Enclosing the natural occupation numbers of triplet dichlorocarbene

Dichlorocarbene, CCl₂, lies in the yz plane, with z pointing from C along the bisector of its two equal bonds. It has C–Cl = 1.69 Å and ∠ClCCl = 128°. Ĥ is the Coulomb Hamiltonian of 14 electrons (26 more are frozen) in 10 orbitals: 7a₁² 6b₂² 2b₁² 8a₁² 2a₂² 7b₂² 9a₁¹ 3b₁¹ of Hartree–Fock (ROHF) in cc-pVDZ, and the 2 virtual combinations closest to the STO-3G space. Its rounded integrals define a finite-basis problem, not the continuum one. Energies are in mEh, with totals counted from E(ROHF) = −956.764 Eh. The spin-averaged Fock levels are 7a₁ −777 (70% on Cl), 6b₂ −620 (72% on Cl), 2b₁ −548 (89% on Cl), 8a₁ −547 (91% on Cl), 2a₂ −493 (100% on Cl), 7b₂ −479 (100% on Cl), 9a₁ −207 (84% on C), 3b₁ −122 (89% on C), 10a₁ 301 (53% on C) and 8b₂ 448 (59% on C). Percentages are uncertified weights of orbitals on sets of like atoms and, below, of vectors in excitations i → a of the ROHF determinant (only the largest are listed).

ψ is the lowest of 1748 ³B₁ states (in C₂v), and n₁ ≥ … ≥ n₁₀ are the eigenvalues of its spin-summed one-electron density matrix. Given sharp floors L under its energy and β under the next level, bound them from the energies E and occupations of trial states φ: Ritz vectors in the Hartree–Fock determinant's Krylov spaces. Bounds are rounded outwards. Widths are taken from the printed bounds; other table entries, intermediate steps and diagnostics use unrounded values.

As an exception, sums of occupations come from their rounded bounds. The margin (±) from Weyl's inequality is rounded up.

The second ³B₁ level (62% 8a₁ → 9a₁), rounded down, is β = 241. A verified Cholesky factorization of Ĥ − β plus a rank-one term proves that only ψ lies below it (this step needs the whole matrix, and is not timed below). A converged Temple bound gives L ≈ −41.7521. By Eckart, the angle between φ and ψ has sin²θ ≤ (E − L)/(β − L). Half of any orbital's occupation is a probability, sin²α, and no measurement separates two states by more than their angle, so α moves by at most θ. By min–max this holds for each n_k.

Krylov 4 lies 0.86163 above L, so θ ≤ arcsin √(0.86163/282.752) ≈ 0.05524. Its n₉ = 0.0267 has α = 0.1158, so ψ's lies between 2 sin²(0.1158 − θ) and 2 sin²(0.1158 + θ), in [0.007, 0.058]. Its n₆ = 1.9760 has α = 1.4610, so ψ's lies between 2 sin²(1.4610 − θ) and 2 sin²(1.4610 + θ), in [1.946, 1.995]. Weyl's inequality with the trace distance gives only n₉ = 0.0267 ± 0.111, which does not even prove it positive. The last column divides by the uncertified true n₉ = 0.0278.
φ | dimension | ms to find φ | E − L | θ ≤ | true θ (uncertified) | n₆ of φ | of ψ | n₉ of φ | of ψ | width/n₉
ROHF | 1 | <0.1 | 41.8 | 0.395 | 0.19 | 2 | [1.704, 2] | 0 | [0, 0.296] | 11
Krylov 2 | 2 | 3 | 5.58 | 0.141 | 0.084 | 1.9820 | [1.890, 2] | 0.0184 | [0, 0.111] | 4.0
Krylov 4 | 4 | 5 | 0.862 | 0.0553 | 0.040 | 1.9760 | [1.946, 1.995] | 0.0267 | [0.007, 0.058] | 1.8
Krylov 6 | 6 | 7 | 0.191 | 0.0261 | 0.021 | 1.9758 | [1.963, 1.986] | 0.0279 | [0.017, 0.042] | 0.90
Krylov 8 | 8 | 9 | 0.0489 | 0.0132 | 0.010 | 1.9760 | [1.969, 1.982] | 0.0278 | [0.022, 0.035] | 0.47
Krylov 12 | 12 | 13 | 0.00166 | 0.00243 | 0.0018 | 1.9761 | [1.9750, 1.9772] | 0.0278 | [0.0266, 0.0290] | 0.086
Krylov 16 | 16 | 17 | 6.13×10⁻⁵ | 0.000466 | 0.00033 | 1.9761 | [1.97590, 1.97632] | 0.0278 | [0.02755, 0.02799] | 0.016

With Krylov 16's θ ≤ 0.000466:
occupation | φ's natural orbital | in φ | α | in ψ
n₁ | 100% 2a₂ | 1.99713 | 1.53289 | [1.99705, 1.99720]
n₂ | 96% 7b₂ | 1.99676 | 1.53052 | [1.99668, 1.99684]
n₃ | 100% 2b₁ | 1.99442 | 1.51795 | [1.99432, 1.99452]
n₄ | 99% 8a₁ | 1.99324 | 1.51261 | [1.99312, 1.99335]
n₅ | 99% 7a₁ | 1.98295 | 1.47833 | [1.98277, 1.98312]
n₆ | 96% 6b₂ | 1.97611 | 1.46129 | [1.97590, 1.97632]
n₇ | 100% 3b₁ | 1.00708 | 0.78894 | [1.0061, 1.0081]
n₈ | 100% 9a₁ | 1.00415 | 0.78747 | [1.0032, 1.0051]
n₉ | 100% 10a₁ | 0.02777 | 0.11811 | [0.02755, 0.02799]
n₁₀ | 100% 8b₂ | 0.02040 | 0.10117 | [0.02021, 0.02059]

The weak occupations, from n₉ on, add up to [0.04776, 0.04858], while 14 less the others gives [0.0454, 0.0509]. Between 0.02 and 1.98, a common rule for choosing active orbitals, lie n₆ to n₁₀, and provably no others. Lowering L by 0.1 would widen n₉ to [0.019, 0.038], by 1 to [0.006, 0.063] and by 10 to [0, 0.180].

Varying C–Cl, with new orbitals, Krylov 16 gives:
C–Cl | E − L | β − L | θ ≤ | n₆ of φ | of ψ | n₉ of φ | of ψ
1.69 Å | 6.13×10⁻⁵ | 283 | 0.000466 | 1.9761 (6b₂) | [1.97590, 1.97632] | 0.0278 (10a₁) | [0.02755, 0.02799]
2.00 Å | 0.00172 | 143 | 0.00347 | 1.9404 (6b₂) | [1.9379, 1.9427] | 0.0659 (10a₁) | [0.0634, 0.0684]
2.30 Å | 0.0210 | 59 | 0.0189 | 1.8720 (6b₂) | [1.852, 1.890] | 0.1044 (10a₁) | [0.088, 0.122]
2.70 Å | 0.0780 | 20 | 0.0626 | 1.7379 (7b₂) | [1.648, 1.817] | 0.2205 (8b₂) | [0.148, 0.305]

So n₉ rises at each step from 1.69 Å to 2.70 Å.